Stability against breakup of charges (−3, −2, +6, −1) of masses (5, 1.5, 1, 1) in a plane

Four point charges move in a continuous plane, with H = Σ pᵢ²/2mᵢ + Σᵢ<ⱼ qᵢqⱼ/rᵢⱼ and ħ = 1. Particles 1 to 4 have charges −3, −2, +6, −1 and masses 5, 1.5, 1, 1. E is the bottom of the spectrum, at zero total momentum. Labels such as 13 name groups of particles. Is there a bound state, and by how much?

All bounds are rounded outwards (lower ones down, upper ones up). Percentages come from the printed numbers and, except the first trial function's, are rounded down.

By the HVZ theorem the continuum starts at the lowest breakup into two fragments. A trial energy proves binding only against lower bounds on those. A fragment with no attraction counts as 0, and a pair with attraction −g/r and ν = 1/mᵢ + 1/mⱼ has −2g²/ν. Triples are bounded below by a verified local energy (Barta) or by their pairs. Upper bounds come from Gaussians or from their own breakups. Rounded outwards:
13: g = 18, ν = 1.2, energy −540
23: g = 12, ν = 5/3, energy −172.8
34: g = 6, ν = 2, energy −36
123: [−623.91, −621.44], at least 15% below its pair 13
134: [−558.05, −554.90], at least 2.7% below its pair 13
234: [−196.34, −195.47], at least 13% below its pair 23

The breakups are:
fragments | their charges | energy
123 + 4 | +1, −1 | [−623.91, −621.44]
134 + 2 | +2, −2 | [−558.05, −554.90]
13 + 24 | +3, −3 | −540
234 + 1 | +3, −3 | [−196.34, −195.47]
14 + 23 | −4, +4 | −172.8
12 + 34 | −5, +5 | −36
124 + 3 | −6, +6 | 0
The lowest is 123 + 4. If the lowest breakup has oppositely charged fragments, their 1/r tail binds them. Here every breakup is of that type. So the system is bound whatever a trial function gives.

A first trial function is exp(−Σ aᵢⱼrᵢⱼ²), with a₁₃ = 350, a₂₃ = 24, a₃₄ = 0.44 and the rest zero. Its kinetic energy is Σaν ≈ (350 × 1.2 + 24 × 5/3 + 0.44 × 2) ≈ 461. Each ⟨1/r⟩ is √(2π/Ω), where Ω is the pair's resistance in a network of conductances aᵢⱼ: Ω₁₂ = 0.04452, Ω₁₃ = 0.002857, Ω₁₄ = 2.276, Ω₂₃ = 0.04167, Ω₂₄ = 2.314, Ω₃₄ = 2.273. The potential energy is 6 × 11.88 − 18 × 46.90 + 3 × 1.662 − 12 × 12.28 + 2 × 1.648 − 6 × 1.663 ≈ −922. The total, about −461, is 26% short of −623.91.

Sums of such Gaussians, with every aᵢⱼ locally optimized as a random search adds terms, under a growing cap on their widths, give in ball arithmetic the upper bounds U. Margins are relative, and rounded down.
Gaussians | U | margin below −623.91 | below −621.44 (no proof) | seconds
1 | −483 | −22.6% | −22.3% | 0.03
3 | −587 | −5.92% | −5.55% | 0.1
8 | −618 | −0.948% | −0.554% | 0.3
20 | −622.64 | −0.204% | 0.193% | 1.1
60 | −623.67 | −0.0385% | 0.358% | 2.8
200 | −623.80 | −0.0177% | 0.379% | 12

The system is bound, as argued above. But U doesn't get below −623.91, so no least binding energy is proved. A separate splitting of H into triples gives E ≥ −629.7, so the binding energy is at most 8.26.

In the last trial state (⟨1/r⟩ is rounded so as to raise the energy, and ⟨r⟩ is uncertified):
pairs | qᵢqⱼ | ⟨1/r⟩ | ⟨r⟩ | ⟨r⟩ of the pair alone
12 | +6 | 20.631 | 0.0816 | –
13 | −18 | 59.658 | 0.0335 | 0.0333
14 | +3 | 4.4814 | 0.460 | –
23 | −12 | 24.305 | 0.0809 | 0.0694
24 | +2 | 4.0909 | 0.468 | –
34 | −6 | 4.5840 | 0.460 | 0.167